Limits on short-range order in an alloy on the ruby lattice

The infinite ruby lattice has sites (−1,−1), (2,−1), (1,1), (3,1), (−1,2), (1,3), repeated with periods (5,0) and (0,5), with metric R² = x² + xy + y². A fraction θ of the sites hold solute atoms (n = 1), and the rest host atoms (n = 0). Each symmetry class of pairs has a mean P = ⟨nᵢnⱼ⟩ and a Warren–Cowley parameter α = (P − θ²)/(θ − θ²).

class | R² | example | pairs per site
1 | 3 | (2,−1) to (1,1) | 1
2 | 4 | (1,1) to (3,1) | 1
3 | 7 | (4,−1) to (1,1) | 1

Bound α₃ from both sides, over all arrangements with (θ, α₁, α₂) = (2/5, 0.8, 0.2), (1/2, −1, −0.3), (2/5, −0.3, −0.25), (1/6, −0.2, 0.75) or (1/5, 0.05, −0.25).

An inequality that holds in every state of a small cluster can be averaged over all the cluster's symmetry images. That makes it a linear constraint on the moments (θ, P₁, P₂, P₃) in any configuration, periodic or not. Below, a, b, c, … are the values on a cluster's sites, in order, and brackets give the classes of their pairs. Coexisting domains of periodic structures attain any weighted mean of their moments.

For (2/5, 0.8, 0.2), P = (4 + 6α)/25.
Trivially P₁ ≥ 0, so α₁ ≥ −2/3. Let I be solute atoms only where y ≡ 2, 3 mod 5 (6-site cell), with moments (1/3, 0, 0, 1/3). Let II be solute atoms only where x ≡ 1, 3 mod 5 (6-site cell), with moments (1/2, 0, 1/2, 0). The mixture (3/5) I + (2/5) II attains it.
On the pair a (2,−1), b (1,1) [in class 1], L₁ = ⟨a(1−b)⟩ = θ − P₁ ≥ 0.
P₁ = θ − L₁ ≤ 2/5, so α₁ ≤ 1. Let III be the pure host, with moments (0, 0, 0, 0). Let IV be the pure solute, with moments (1, 1, 1, 1). The mixture (3/5) III + (2/5) IV attains it.

Now fix α₁ = 0.8, so that P₁ = 44/125.
On the equilateral triangle a (1,1), b (3,1), c (1,3) [all pairs in class 2], the integer N = a+b+c has ⟨N⟩ = 3θ and ⟨N²⟩ = 3θ + 6P₂, so (N−1)(N−2) ≥ 0 gives L₂ = 1 − 3θ + 3P₂ ≥ 0.
P₂ = (3θ + L₂ − 1)/3 ≥ 1/15, so α₂ ≥ −7/18. Let V be solute atoms only where x − y ≡ 0 mod 3 (18-site cell), with moments (1/3, 1/3, 0, 0). Let VI be solute atoms only where y ≡ 1, 4, 7, 8 mod 10 (12-site cell), with moments (1/2, 0, 1/6, 1/3). Let VII be solute atoms only where y ≡ 1, 2, 8, 9 mod 10 (12-site cell), with moments (1/2, 1/2, 1/6, 1/6). The mixture (3/5) V + (12/125) VI + (38/125) VII attains it.
On (1,1), (3,1) [in class 2], L₃ = ⟨b(1−a)⟩ = θ − P₂ ≥ 0.
P₂ = θ − L₃ ≤ 2/5, so α₂ ≤ 1. The mixture (69/125) III + (12/125) II + (44/125) IV attains it.

Now fix α₂ = 0.2, so that P₁ = 44/125 and P₂ = 26/125.
On (2,−1), (1,1), (3,1) [ab in class 1; bc in 2; ac in 3], (a−b+c)(a−b+c−1) ≥ 0 gives L₄ = θ − P₁ − P₂ + P₃ ≥ 0.
P₃ = P₁ + P₂ + L₄ − θ ≥ 4/25, so α₃ ≥ 0. The mixture (21/125) III + (72/125) V + (12/125) II + (4/25) IV attains it.
On the sites of L₄, (b+c−a)(b+c−a−1) ≥ 0 gives L₅ = θ − P₁ + P₂ − P₃ ≥ 0.
P₃ = θ − P₁ + P₂ − L₅ ≤ 32/125, so α₃ ≤ 2/5. The mixture (27/125) III + (18/125) I + (54/125) V + (26/125) IV attains it. These bounds on α₃ span 24% of a lone pair's range, −2/3 to 1.

For (1/2, −1, −0.3), P = (1 + α)/4, so P₁ = 0 and P₂ = 7/40.
On the sites of L₄, (a+b+c−1)(a+b+c−2) ≥ 0 gives L₆ = 1 − 3θ + P₁ + P₂ + P₃ ≥ 0.
P₃ = 3θ + L₆ − 1 − P₁ − P₂ ≥ 13/40, so α₃ ≥ 3/10. The mixture (39/40) VI + (1/40) II attains it.
On the sites of L₄, (a+b−c)(a+b−c−1) ≥ 0 gives L₇ = θ + P₁ − P₂ − P₃ ≥ 0.
P₃ = θ + P₁ − P₂ − L₇ ≤ 13/40, so α₃ ≤ 3/10. The mixture (39/40) VI + (1/40) II attains it. That forces α₃ = 3/10.

For (2/5, −0.3, −0.25), P = (4 + 6α)/25, so P₁ = 11/125 and P₂ = 1/10.
On the rectangle a (2,−1), b (4,−1), c (1,1), d (3,1) [ac, bd in 1; ab, cd in 2; ad, bc in 3], N = a+b+c+d has ⟨N⟩ = 4θ and ⟨N²⟩ = 4θ + 4P₁ + 4P₂ + 4P₃, so (N−1)(N−2) ≥ 0 gives L₈ = 1 − 4θ + 2P₁ + 2P₂ + 2P₃ ≥ 0.
P₃ = (4θ + L₈ − 1 − 2P₁ − 2P₂)/2 ≥ 14/125, so α₃ ≥ −1/5. Let VIII be solute atoms only at (−1,−1), (1,3), (3,6), with periods (5,0), (−5,10) (12-site cell), with moments (1/4, 0, 0, 0). Let IX be solute atoms only where x + y ≡ 1, 2 mod 5 (6-site cell), with moments (1/2, 1/3, 1/6, 0). The mixture (2/5) VIII + (42/125) VI + (33/125) IX attains it.
P₃ = θ + P₁ − P₂ − L₇ ≤ 97/250, so α₃ ≤ 19/20. The mixture (108/125) I + (9/250) VI + (3/250) II + (11/125) IV attains it. These bounds on α₃ span 69% of a lone pair's range, −2/3 to 1.

For (1/6, −0.2, 0.75), P = (1 + 5α)/36, so P₁ = 0 and P₂ = 19/144.
Trivially P₃ ≥ 0, so α₃ ≥ −1/5. The mixture (43/72) III + (5/36) VIII + (19/72) II attains it.
P₃ = θ + P₁ − P₂ − L₇ ≤ 5/144, so α₃ ≤ 1/20. The mixture (91/144) III + (5/48) I + (19/72) II attains it. These bounds on α₃ span 21% of a lone pair's range, −1/5 to 1.

For (1/5, 0.05, −0.25), P = (1 + 4α)/25, so P₁ = 6/125 and P₂ = 0.
Trivially P₃ ≥ 0, so α₃ ≥ −1/4. The mixture (31/125) III + (76/125) VIII + (18/125) V attains it.
P₃ = θ − P₁ + P₂ − L₅ ≤ 19/125, so α₃ ≤ 7/10. The mixture (2/5) III + (57/125) I + (18/125) V attains it. These bounds on α₃ span 76% of a lone pair's range, −1/4 to 1.

The searches whose results were kept took under 0.01 s, with candidate clusters and inequalities already listed.